Weighted cluster bounds for the ionic Hubbard model on the honeycomb lattice at n = 1

Spin-½ electrons move on an infinite two-dimensional lattice with sites A and B in each cell. Each cell's bonds, with the far end's cell offset in brackets, are A–B, B–A(1,0), B–A(0,1). Each site has three bonds.

  H = −Σ_bonds t T_ij + Σ_sites [(U/2) q_i² + ε q_i],

with T_ij = Σ_σ (c†_iσ c_jσ + h.c.) and q_i = n_i − 1. Here t = 1 and U = 10; ε = −3 on A; ε = 3 on B. There is n = 1 electron per site, and e is the ground-state energy per site. How well do clusters of 2 to 8 sites, and stars, bound e from below?

Bounds are rounded outwards (lower ones down, upper ones up), and levels are rounded down unless marked “about”. Unless stated otherwise, gaps and percentages come from the printed numbers.

Single bonds. Sharing each site's terms equally among its bonds writes H as a sum of two-site operators h.
  3 per cell (1 = A, 2 = B): h = −T_12 + (5/3)(q_1² + q_2²) − q_1 + q_2. Its covalent and two ionic singlets form [[0, −√2, −√2], [−√2, 4/3, 0], [−√2, 0, 16/3]]. With N = 0 to 4 electrons the lowest levels are 10/3, 5/3 − √2 ≥ 0.2524, −1.1238, 5/3 − √2 ≥ 0.2524 and 10/3.
A bond holds N = 2 on average, and that level lies on the levels' lower convex hull, so e ≥ 3/2 × [−1.1238] = −1.6857.

Stars. Give each site its own terms and half of each of its bonds. Its neighbours then enter through a single orbital 2, with hopping ½√(Σt²).
  A: Σt² = 3 × 1², so h = −√0.75 T_12 + 5 q_1² − 3 q_1, with lowest levels 8, 4 − 0.5√67 ≥ −0.0927, −0.7229, 1 − 0.5√7 ≥ −0.3229 and 2 for N = 0 to 4.
  B: Σt² = 3 × 1², so h = −√0.75 T_12 + 5 q_1² + 3 q_1, with lowest levels 2, 1 − 0.5√7 ≥ −0.3229, −0.7229, 4 − 0.5√67 ≥ −0.0927 and 8 for N = 0 to 4.
So e ≥ [−0.7229 − 0.7229]/2 = −0.7229.

Upper bounds come from trial states. Uncorrelated sites, filled at random so as to minimize just the on-site terms, have energy 0. A Hartree–Fock state (local spins up to 0.43, hardly any net spin) gives e ≤ −0.4101. Separate strips holding 11/12 of the bonds, in matrix-product states of bond dimension 120, give e ≤ −0.4487. A gap is the distance from a lower bound to −0.4487, relative to the energy 0.4487 gained over the uncorrelated sites.

Anderson's clusters. Averaging a ground state over the lattice's symmetries keeps its energy and gives equivalent terms equal means. So if a cluster operator h has the same total coefficient, for each type of term, as one cell of H − μ Σ q_i, then 2e = ⟨h⟩, which is at least the lowest level λ of h over all sectors of particle number and Sᶻ. Each bound has its own best μ, and a cluster's means refer to a mixture of the lowest states of h with the right density. The table gives the lower bound on e when each total is shared equally, and when the shares are optimized. Sites are named by position, so B10 is site B of cell (1,0).
row | sites | shape | bonds | largest sector | equal weights | optimized | gap | seconds
(a) | A00 B00 A01 | path | 2 | 9 | −0.9523 | −0.9523 | 112% | <0.1
(b) | A00 B00 A01 A10 | star | 3 | 36 | −0.6763 | −0.6763 | 51% | <0.1
(c) | A01 B01 A10 B10 A11 | path | 4 | 100 | −0.8831 | −0.8186 | 82% | 0.1
(d) | A00 B00 A01 B01 A10 | tree | 4 | 100 | −0.8492 | −0.6721 | 50% | 0.2
(e) | B00 A01 B01 A10 B10 A11 | 6-ring | 6 | 400 | −0.8091 | −0.8091 | 80% | <0.1
(f) | A01 B01 A02 B10 A11 B11 | tree | 5 | 400 | −0.8225 | −0.6254 | 39% | 0.4
(g) | A00 B00 A01 B01 A10 B10 A11 | 6-ring, one dangling site | 7 | 1225 | −0.7287 | −0.6555 | 46% | 1
(h) | A01 B01 A02 B02 B10 A11 B11 | tree | 6 | 1225 | −0.8150 | −0.6177 | 38% | 1
(i) | A01 B01 A02 B02 B10 A11 B11 A12 | 6-ring, two dangling sites | 8 | 4900 | −0.7564 | −0.6157 | 37% | 27
(j) | A01 B01 A02 A10 B10 A11 B11 A20 | tree | 7 | 4900 | −0.7316 | −0.5926 | 32% | 3
With equal weights (c), (d), (e), (f), (g), (h), (i) and (j) each lose to some smaller cluster. Optimized, (d) with 5 sites beats every equal-weight row. At equal size, optimized (f) beats (e), (h) beats (g) and (j) beats (i) despite having fewer bonds.

Number the sites as listed, from 1. Row (c) has bonds 12 25 34 45. Its optimized weights, at μ = 0.26, round to
  h = −0.91(T_12 + T_34)/2 − 2.09(T_25 + T_45)/2 + 0.63(q_1² + q_3²)/2 + 4.37 q_5² + 5(q_2² + q_4²)/2 − 0.54(q_1 + q_3)/2 − 2.72 q_5 + 2.74(q_2 + q_4)/2.
With 0, 1, 2, … electrons the lowest levels are about 10.52, 3.08, 0.71, −0.44, −1.16, −1.637, −1.636, −1.24, 0.76, 4.84, 9.48. The proved minimum gives e ≥ −1.6375/2 ≥ −0.8188. A separate certificate, not shown, has less rounded coefficients, and its own minimum over all particle numbers gives −0.8186.

Row (d) has bonds 12 23 25 34. Its optimized weights, at μ = 0.96, round to
  h = −1.89(T_12 + T_25)/2 − 1.02 T_23 − 0.09 T_34 + 2.93(q_1² + q_5²)/2 + 2.07 q_3² + 5.03 q_2² − 0.03 q_4² − 2.52(q_1 + q_5)/2 − 1.44 q_3 + 2.03 q_2 + 0.01 q_4.
The levels are about 11.92, 7.18, 3.45, 0.76, −1.345, −1.344, −1.343, −1.333, −1.09, 0.62, 8.08. The proved minimum gives e ≥ −1.3450/2 = −0.6725. A separate certificate with less rounded coefficients gives −0.6721.

Row (f) has bonds 12 23 25 45 56. Its optimized weights, at μ = 0.02, round to
  h = −0.99(T_12 + T_23)/2 − 1.02 T_25 − 0.99(T_45 + T_56)/2 + 0.7(q_1² + q_3²)/2 + 4.3 q_5² + 4.3 q_2² + 0.7(q_4² + q_6²)/2 − 0.6(q_1 + q_3)/2 − 2.42 q_5 + 2.41 q_2 + 0.57(q_4 + q_6)/2.
The levels are about 10.04, 3.04, 0.46, −0.26, −0.87, −1.231, −1.252, −1.246, −0.90, −0.31, 0.40, 2.97, 9.96. The proved minimum gives e ≥ −1.2524/2 = −0.6262. A separate certificate with less rounded coefficients gives −0.6254.

Row (j) has bonds 12 23 26 45 56 58 67. In its certificate, at μ = 0.26, h is the sum over rows of the coefficient times the average of the operators.
operators | equal share | mean at equal shares (uncertified) | optimized coefficient, rounded
T_ij, total −3:
  T_12, T_23, T_45, T_58 | 4/7 | 0.92 | −1.1
  T_26, T_56 | 2/7 | 0.53 | −1.51
  T_67 | 1/7 | 1.12 | −0.39
q_i² on A, total 5:
  q_1², q_3², q_4², q_8² | 4/5 | 0.17 | 0.94
  q_6² | 1/5 | 0.22 | 4.06
q_i² on B, total 5:
  q_2², q_5² | 2/3 | 0.23 | 4.8
  q_7² | 1/3 | 0.14 | 0.2
q_i on A, total −3.26:
  q_1, q_3, q_4, q_8 | 4/5 | 0.14 | −0.79
  q_6 | 1/5 | 0.14 | −2.47
q_i on B, total 2.74:
  q_2, q_5 | 2/3 | −0.16 | 2.67
  q_7 | 1/3 | −0.11 | 0.07
The levels are about 10.52, 3.77, 1.86, 0.79, 0.20, −0.24, −0.65, −0.99, −1.185, −1.184, −1.186, −1.07, −0.79, −0.46, 1.43, 5.27, 9.48. The proved minimum gives e ≥ −1.1858/2 = −0.5929. A separate certificate with less rounded coefficients gives −0.5926. Equal weights let ⟨T_67⟩ exceed ⟨T_26⟩ by 0.59, and the optimum brings both to about 0.73.

Reweighting (j) gains 0.1390, or 49% of its gap at equal weights. By the unrounded bounds of separate runs, reweighting only T_ij gives 20% of that gain, only q_i² gives 17% and only q_i gives 2%. Reweighting all but T_ij gives 29%, all but q_i² gives 31% and all but q_i gives 69%.

The gap 0.1439 of (j) splits among the terms of H by the difference of their uncertified means:
term | coefficient per site | mean in the bound | in the best trial state | part of the gap
T_ij | −1.5 | 0.7313 | 0.5294 | 0.303
q_i² on A | 2.5 | 0.1916 | 0.1347 | −0.142
q_i² on B | 2.5 | 0.1951 | 0.1347 | −0.151
q_i on A | −1.5 | 0.1541 | 0.1094 | 0.067
q_i on B | 1.5 | −0.1541 | −0.1094 | 0.067

Result: −0.5926 ≤ e ≤ −0.4487, a gap of 32%. The lower bound comes from the separate certificate for row (j). The best mean-field energy found, −0.4101, is too high by 0.0386 to 0.1825.